A contact force in a quartic potential

(a) A particle on the line has H = −d²/dx² + δ(x) + V with V = x⁴/2 (ħ²/2m = 1). Enclose its lowest energy E₀.
(b) As in (a), with V = x⁴.
(c) As in (a), with V = 2x⁴.

Bounds are rounded outwards (lower ones down, upper ones up). Gaps and percentages come from the rounded numbers as printed.

(a) The ground state is even, so work on x > 0. The energy is ∫(ψ′² + Vψ²) + (1/2)ψ(0)². Completing the square with any W gives ∫((ψ′ + Wψ)² + Uψ²), with U = V + W′ − W², plus a boundary term. The boundary term is (W(0) + 1/2)ψ(0)², so W(0) = −1/2 gives E₀ ≥ inf U.

With W = ax − 1/2, inf U is largest near a = 1.36. For W = 4x/3 − 1/2, U = x⁴/2 + 4/3 − (16x²/9 − 4x/3 + 1/4), and
  U − 13/12 = x⁴/2 − 16x²/9 + 4x/3 = (1/2)x²(x − 1)² + x(x − 41/36)² + 47x/1296 ≥ 0
so E₀ ≥ 13/12 > 1.08.

Upper bound. In this form of the energy a trial state needs no condition at 0. Take ψ = (1 + 3x)φ with φ = e^(−2x), so that ψ′/φ = 1 − 6x. Averaging over the normalized φ², ⟨xⁿ⁺¹⟩/⟨xⁿ⟩ = (n + 1)/4, so ⟨x⟩ = 1/4, ⟨x²⟩ = 1/8, ⟨x⁴⟩ = 3/32, ⟨x⁵⟩ = 15/128 and ⟨x⁶⟩ = 45/256. Then
  norm = ⟨9x² + 6x + 1⟩ = 9/8 + 3/2 + 1 = 29/8
  kinetic = ⟨36x² − 12x + 1⟩ = 9/2 − 3 + 1 = 5/2
  potential = ⟨9x⁶/2 + 3x⁵ + x⁴/2⟩ = 405/512 + 45/128 + 3/64 = 609/512
Also ψ(0)²/∫φ² = 4, so E₀ ≤ (5/2 + 609/512 + 2)/(29/8) = 2913/1856 < 1.57.

So 1.08 ≤ E₀ ≤ 1.57, a gap of 37% of the zero-point energy. Numerically (uncertified) E₀ ≈ 1.309. On the same scale the lower bound misses it by 17%, and the upper by 20%.

(b) The boundary term is (W(0) + 1/2)ψ(0)², so W(0) = −1/2 gives E₀ ≥ inf U.

With W = ax − 1/2, inf U is largest near a = 1.61. For W = 8x/5 − 1/2, U = x⁴ + 8/5 − (64x²/25 − 8x/5 + 1/4), and
  U − 27/20 = x⁴ − 64x²/25 + 8x/5 = x²(x − 1)² + 2x(x − 89/100)² + 79x/5000 ≥ 0
so E₀ ≥ 27/20 = 1.35.

Upper bound. Take ψ = (1 + 3x)φ with φ = e^(−2x), so that ψ′/φ = 1 − 6x. Averaging over the normalized φ², ⟨xⁿ⁺¹⟩/⟨xⁿ⟩ = (n + 1)/4, so ⟨x⟩ = 1/4, ⟨x²⟩ = 1/8, ⟨x⁴⟩ = 3/32, ⟨x⁵⟩ = 15/128 and ⟨x⁶⟩ = 45/256. Then
  norm = ⟨9x² + 6x + 1⟩ = 9/8 + 3/2 + 1 = 29/8
  kinetic = ⟨36x² − 12x + 1⟩ = 9/2 − 3 + 1 = 5/2
  potential = ⟨9x⁶ + 6x⁵ + x⁴⟩ = 405/256 + 45/64 + 3/32 = 609/256
Also ψ(0)²/∫φ² = 4, so E₀ ≤ (5/2 + 609/256 + 2)/(29/8) = 1761/928 < 1.90.

Take ψ = (1 + 3x + 9x²)φ with φ = e^(−3x), so that ψ′/φ = 9x − 27x². Averaging over the normalized φ², ⟨xⁿ⁺¹⟩/⟨xⁿ⟩ = (n + 1)/6, so ⟨x⟩ = 1/6, ⟨x²⟩ = 1/18, ⟨x³⟩ = 1/36, ⟨x⁴⟩ = 1/54, ⟨x⁵⟩ = 5/324, ⟨x⁶⟩ = 5/324, ⟨x⁷⟩ = 35/1944 and ⟨x⁸⟩ = 35/1458. Then
  norm = ⟨81x⁴ + 54x³ + 27x² + 6x + 1⟩ = 3/2 + 3/2 + 3/2 + 1 + 1 = 13/2
  kinetic = ⟨729x⁴ − 486x³ + 81x²⟩ = 27/2 − 27/2 + 9/2 = 9/2
  potential = ⟨81x⁸ + 54x⁷ + 27x⁶ + 6x⁵ + x⁴⟩ = 35/18 + 35/36 + 5/12 + 5/54 + 1/54 = 31/9
Also ψ(0)²/∫φ² = 6, so E₀ ≤ (9/2 + 31/9 + 3)/(13/2) = 197/117 < 1.69.

So 1.35 ≤ E₀ ≤ 1.69, a gap of 21% of the zero-point energy. Numerically (uncertified) E₀ ≈ 1.596. On the same scale the lower bound misses it by 15%, and the upper bounds 1.90 and 1.69 by 19% and 5.9%.

(c) The boundary term is (W(0) + 1/2)ψ(0)², so W(0) = −1/2 gives E₀ ≥ inf U.

With W = ax − 1/2, inf U is largest near a = 1.92. For W = 15x/8 − 1/2, U = 2x⁴ + 15/8 − (225x²/64 − 15x/8 + 1/4), and
  U − 13/8 = 2x⁴ − 225x²/64 + 15x/8 = 2x²(x − 2/3)² + (8/3)x(x − 5/6)² + 23x²/576 + 5x/216 ≥ 0
so E₀ ≥ 13/8 > 1.62.

Upper bound. Take ψ = (1 + 4x)φ with φ = e^(−5x/2), so that ψ′/φ = 3/2 − 10x. Averaging over the normalized φ², ⟨xⁿ⁺¹⟩/⟨xⁿ⟩ = (n + 1)/5, so ⟨x⟩ = 1/5, ⟨x²⟩ = 2/25, ⟨x⁴⟩ = 24/625, ⟨x⁵⟩ = 24/625 and ⟨x⁶⟩ = 144/3125. Then
  norm = ⟨16x² + 8x + 1⟩ = 32/25 + 8/5 + 1 = 97/25
  kinetic = ⟨100x² − 30x + 9/4⟩ = 8 − 6 + 9/4 = 17/4
  potential = ⟨32x⁶ + 16x⁵ + 2x⁴⟩ = 4608/3125 + 384/625 + 48/625 = 6768/3125
Also ψ(0)²/∫φ² = 5, so E₀ ≤ (17/4 + 6768/3125 + 5/2)/(97/25) < 2.30.

So 1.62 ≤ E₀ ≤ 2.30, a gap of 35% of the zero-point energy. Numerically (uncertified) E₀ ≈ 1.947. On the same scale the lower bound misses it by 17%, and the upper by 18%.